The spinless Salpeter equation for a particle of mass 2 in a harmonic trap with a Gaussian dimple

In the continuum in three dimensions (ħ = c = 1), H = √(p² + 4) + V(r), with V = r²/2 − 20e^(−2r²). Bound the lowest level E for ℓ = 0, 1 and 2. Gaps are relative to the kinetic energy, without the rest mass.

Bounds are rounded outwards (lower ones down, upper ones up). Gaps and other percentages come from the printed numbers.

Two local substitutes for the root give lower bounds. One is Herbst's inequality, which in the sector ℓ is |p| ≥ C/r with C = 2Γ(ℓ/2 + 1)²/Γ(ℓ/2 + ½)². It's applied after √(p² + 4) ≥ s|p| + 2√(1 − s²) for any s in [0, 1]. The other uses that the square root is operator monotone: for any φ(r), 4 + p² ≥ M = 4 + φ′ + (2ℓ + 2)φ/r − φ², so H ≥ V + √M if M ≥ 0. From above, the root lies below each tangent (4 + p² + μ²)/(2μ), which gives a Schrödinger operator, and Ritz's method can take it exactly in momentum space. All bounds are proved in interval arithmetic. Brackets show the gap to the best bound on the other side.

For ℓ = 0, where the kinetic energy is about 3.51 (uncertified):
- With C = 2/π and s = 0.86, V + 0.86C/r ≥ −15.709, with its minimum at r ≈ 0.19, and the mass adds about 1.021, so E ≥ −14.69 (81%).
- φ = 18.6r e^(−2r) gives M = 4 + 55.8e^(−2r) − 37.2r e^(−2r) − 345.96r²e^(−4r) and E ≥ −13.04 (34%), tightest at r ≈ 0.15.
- φ = 31r e^(−2r) − 5.7r/(1 + r²) gives M = 4 − 17.1/(1 + r²) − 21.09r²/(1 + r²)² + 93e^(−2r) − 62r e^(−2r) + 353.4r²e^(−2r)/(1 + r²) − 961r²e^(−4r) and E ≥ −12.74 (26%), tightest at r ≈ 0.22.
- The best φ solves a Klein–Gordon problem: a validated node count shows 4 + p² ≥ max(−12.24 − V, 0)², so E ≥ −12.24 (11%).
- The nonrelativistic tangent μ = 2 adds 2 to the level of p²/4 + V, at most −11.410, so E ≤ −9.41 (81%).
- The tangent μ = 5.7 adds about 3.201 to the level of p²/11.4 + V, at most −14.676, so E ≤ −11.47 (22%).
- The radial function e^(−6r) has ⟨V⟩ ≈ −17.181 and ⟨p²⟩ = 36, so Jensen's inequality would put its kinetic term below 6.325. Its momentum density, ∝ p²/(p² + 36)⁴, gives about 5.578, so E ≤ −11.60 (18%).
- Polynomials of 4, 6 and 8 terms times e^(−10r) give E ≤ −11.8373, −11.8408 and −11.8410 (1.0 s).
So −12.24 ≤ E ≤ −11.8410, a gap of 11%. The last Ritz step gained under 0.1% of that.

For ℓ = 1, where the kinetic energy is about 5.33 (uncertified):
- With C = π/2 and s = 0.95, V + 0.95C/r ≥ −11.73, with its minimum at r ≈ 0.28, and the mass adds about 0.624, so E ≥ −11.11 (45%).
- φ = 29.5r e^(−2r) gives M = 4 + 147.5e^(−2r) − 59r e^(−2r) − 870.25r²e^(−4r) and E ≥ −9.60 (17%), tightest at r ≈ 0.24.
- φ = 46r e^(−2r) − 8.4r e^(−r) gives M = 4 − 42e^(−r) + 8.4r e^(−r) + 230e^(−2r) − 92r e^(−2r) − 70.56r²e^(−2r) + 772.8r²e^(−3r) − 2116r²e^(−4r) and E ≥ −9.37 (12%), tightest at r ≈ 0.31.
- The best φ gives E ≥ −8.95 (4.4%).
- The nonrelativistic tangent μ = 2 adds 2 to the level of p²/4 + V, at most −6.398, so E ≤ −4.39 (86%).
- The tangent μ = 7.5 adds about 4.017 to the level of p²/15 + V, at most −12.378, so E ≤ −8.36 (11%).
- The radial function r e^(−7.8r) has ⟨V⟩ ≈ −15.921 and ⟨p²⟩ = 60.84, so Jensen's inequality would put its kinetic term below 8.053. Its momentum density, ∝ p⁴/(p² + 60.84)⁶, gives about 7.393, so E ≤ −8.52 (8.1%).
- Polynomials of 4, 6 and 8 terms times r e^(−12r) give E ≤ −8.7151, −8.7179 and −8.7179 (1.2 s).
So −8.95 ≤ E ≤ −8.7179, a gap of 4.4%. The last Ritz step gained under 0.1% of that.

For ℓ = 2, where the kinetic energy is about 6.86 (uncertified):
- With C = 8/π and s = 0.97, V + 0.97C/r ≥ −8.55, with its minimum at r ≈ 0.34, and the mass adds about 0.486, so E ≥ −8.07 (30%).
- φ = 42r e^(−2r) gives M = 4 + 294e^(−2r) − 84r e^(−2r) − 1764r²e^(−4r) and E ≥ −6.54 (7.6%), tightest at r ≈ 0.34.
- φ = 50r e^(−2r) − 1.3r/√(0.01 + r²) gives M = 4 − 9.1/√(0.01 + r²) − 1.69r²/(0.01 + r²) + 1.3r²/(0.01 + r²)^(3/2) + 350e^(−2r) − 100r e^(−2r) + 130r²e^(−2r)/√(0.01 + r²) − 2500r²e^(−4r) and E ≥ −6.47 (6.6%), tightest at r ≈ 0.35.
- The best φ gives E ≥ −6.15 (1.9%).
- The nonrelativistic tangent μ = 2 adds 2 to the level of p²/4 + V, at most −2.064, so E ≤ −0.06 (89%).
- The tangent μ = 9 adds about 4.7222 to the level of p²/18 + V, at most −10.4020, so E ≤ −5.67 (7.0%).
- The radial function r² e^(−9.2r) has ⟨V⟩ ≈ −14.699 and ⟨p²⟩ = 84.64, so Jensen's inequality would put its kinetic term below 9.415. Its momentum density, ∝ p⁶/(p² + 84.64)⁸, gives about 8.831, so E ≤ −5.86 (4.2%).
- Polynomials of 4, 6 and 8 terms times r² e^(−15r) give E ≤ −6.0154, −6.0172 and −6.0173 (1.4 s).
So −6.15 ≤ E ≤ −6.0173, a gap of 1.9%. The last Ritz step gained under 0.1% of that.

The step from ℓ = 0 to ℓ = 1 is therefore between 2.89 and 3.53.